Delsarte–Yudin and Cohn–Woo three-point bounds for 9 particles on the sphere S² with the exponential repulsion exp(−3r)

N = 9 classical particles lie on the unit sphere in ℝ³, and r is the chord between two. The energy E sums exp(−3r) over all 36 pairs, and E₀ is its minimum.

Bounds are rounded outwards (lower ones down, upper ones up). The percentages that pairs and triples leave or close come from the printed bounds.

Write exp(−3r) as f(t), with t = x·y = 1 − r²/2. The zonal polynomials of S² are P₁ = t, P₂ = (3t² − 1)/2, P₃ = (5t³ − 3t)/2, P₄ = (35t⁴ − 30t² + 3)/8, … By the addition theorem, each structure factor S_k = 1 + (2/9) Σ_pairs P_k(t) is a sum of squares. For h = Σ c_k P_k,
E = 40.5 c₀ − 4.5 h(1) + Σ_pairs (f − h) + 4.5 Σ_(k≥1) c_k S_k,
so E₀ ≥ 40.5 c₀ − 4.5 h(1) if h ≤ f and c₁, c₂, … ≥ 0.

Where should h touch f? The uniform moments are ⟨t^j⟩ = 0, 1/3, 0, 1/5, … If S₁ to S_m vanished, a particle's 8 partners would have Σ t^j = 9⟨t^j⟩ − 1 = −1, 2, −1, 4/5, … up to j = m. Rule m, the Gauss or Radau quadrature for these sums, puts w partners at each root t of a polynomial. As f's derivatives are nonnegative, its Hermite interpolant there is an h ≤ f. Each has c_k ≥ 0, and proves E₀ ≥ 4.5 Σ w f. The last column is the rule's own 1 + Σ w P_(m+1)(t), which no real configuration can make negative. All entries are calculated from the unrounded t and w.
m | polynomial | t (w) | f(t) | lower bound | S_(m+1)
1 | 8t + 1 | −1/8 (8) | 0.01111 | 0.399 | −2.8
2 | (t + 1)(7t − 1) | −1 (1.88), 1/7 (6.13) | 0.002479, 0.01968 | 0.5634 | −2.1
3 | 5t² + 2t − 1 | −0.690 (3.39), 0.290 (4.61) | 0.004025, 0.02801 | 0.6427 | 0
The rule for m = 4 is the same. Rule 3 has S₅ = 3.8, S₆ = 1.2, S₇ = −0.71, S₈ = 1.0, S₉ = 0.57. Imposing S_k ≥ 0 up to k = 16 gives 0.64693.

For an explicit h of degree 3, round the nodes to −0.7, −0.7, 0.3, 0.3 (doubled where h is tangent). Calculated unrounded and shown to 5 decimals, f's divided differences are
order 0: 0.00396, 0.00396, 0.02873, 0.02873
order 1: 0.00644, 0.02478, 0.07286
order 2: 0.01833, 0.04808
order 3: 0.02975
h = 0.00396 + 0.00644(t + 0.7) + 0.01833(t + 0.7)² + 0.02975(t + 0.7)²(t − 0.3)
= 0.01308 + 0.03419t + 0.05105t² + 0.02975t³
= 0.0301 + 0.05204 P₁ + 0.03404 P₂ + 0.0119 P₃.
Here f − h = (t + 0.7)²(t − 0.3)² f⁽⁴⁾(ξ)/24 ≥ 0, h(1) = 0.1281 and E₀ ≥ 0.642.

Could real particles follow rule 3? Call its shells A, B. The polynomials ℓ_a = Σ ℓ_ak P_k that are 1 on shell a and 0 on the others are 0.2959 − 1.0206 P₁, 0.7041 + 1.0206 P₁. Sums of their products would be uniform averages, so a pair in shell c, at t, would carry 9 Σ ℓ_ak ℓ_bk P_k(t)/n_k − ℓ_a(1)δ_bc − ℓ_b(1)δ_ac triangles with the other sides a and b, where n_k = 1, 3 counts harmonics. The table uses the unrounded t and ℓ.
ab on c | Gram determinant | count
AA on A | −1.085 | 0.081
AB on A | 0.24 | 2.306
BB on A | 0.24 | 2.306
AA on B | 0.24 | 1.694
AB on B | 0.24 | 1.694
BB on B | 0.797 | 1.919
The count is positive, although a negative determinant forbids the triangle, for AA on A. About one particle, each of its B partners would see others at azimuthal cosines −0.845 (×1.694), 0.225 (×1.919), so (from the unrounded values) their structure factors on S¹ would start 0, 0, 0, 1.11, 4.35, −1.04, first negative at k = 6.

For three distinct particles x, y, z let u = x·y, v = x·z, p = y·z − uv and q = (1 − u²)(1 − v²). The zonal polynomials of the azimuths about x become Q₀ = 1, Q₁ = p, Q₂ = 2p² − q, Q₃ = 4p³ − 3pq, Q₄ = 8p⁴ − 8p²q + q², Q₅ = 16p⁵ − 20p³q + 5pq², … Averaged over triples, M_k[i, j] = 7⟨u^i v^j Q_k⟩ + ⟨u^(i+j) (1 − u²)^k⟩ is positive semidefinite, by the same addition theorem, and the Gram determinant requires q ≥ p². A semidefinite program adds this up to total degree D, and interval arithmetic verifies its bound.
D | moments | nearest shells t (w) with w > 0.06, uncertified | lower bound | seconds
6 | 22 | −0.74 (2.6), −0.42 (1), 0.3 (4.4) | no gain | 0.2
8 | 40 | −0.74 (2.6), −0.44 (0.8), −0.17 (0.2), 0.31 (4.3) | 0.64747 | 0.4
10 | 66 | −0.74 (2.4), −0.55 (0.9), 0.05 (1), 0.33 (3.6) | 0.65205 | 0.8
12 | 101 | …, −0.56 (0.8), −0.24 (0.2), 0.1 (0.9), 0.32 (3.1), 0.4 (0.5) | 0.653102 | 0.9
14 | 146 | …, −0.71 (1.7), −0.48 (0.6), 0.01 (0.7), 0.26 (1.7), 0.36 (2.3) | 0.6532536 | 14
16 | 203 | …, −0.5 (0.7), −0.06 (0.2), 0.06 (0.6), 0.26 (1.4), 0.36 (2.5) | 0.65331680 | 20

The best of 1000 numerical descents has, numerically, the point group D3h and 2 kinds of site (6 + 3). Its pairs lie at t = −0.748 (×6), −0.710 (×6), −1/2 (×3), 0.009 (×3), 0.243 (×6), 0.355 (×12), where f = 0.003665, 0.003894, 0.005538, 0.01464, 0.02496, 0.03314 (at the unrounded t). Its verified energy gives 0.65331680 ≤ E₀ ≤ 0.65332643. Pairs alone leave 0.98% of the upper bound. Triples close 0% of that at D = 6, 8.4% at D = 8, 80.0% at D = 10, 96.5% at D = 12, 98.9% at D = 14 and 99.8% at D = 16, leaving 0.0015%.

At D = 10 the gain over pairs (uncertified) falls to 30% without q ≥ p², 95% without M₀, 30% without M₁, 27% without M₂ and 88% without M₄. It stays above 95% without any one of M₃ and M₅. At D = 16, no pair's slack can exceed the gap, so interval bounds on it show that a ground state has every r in [0.63, 0.71] or [0.88, 2].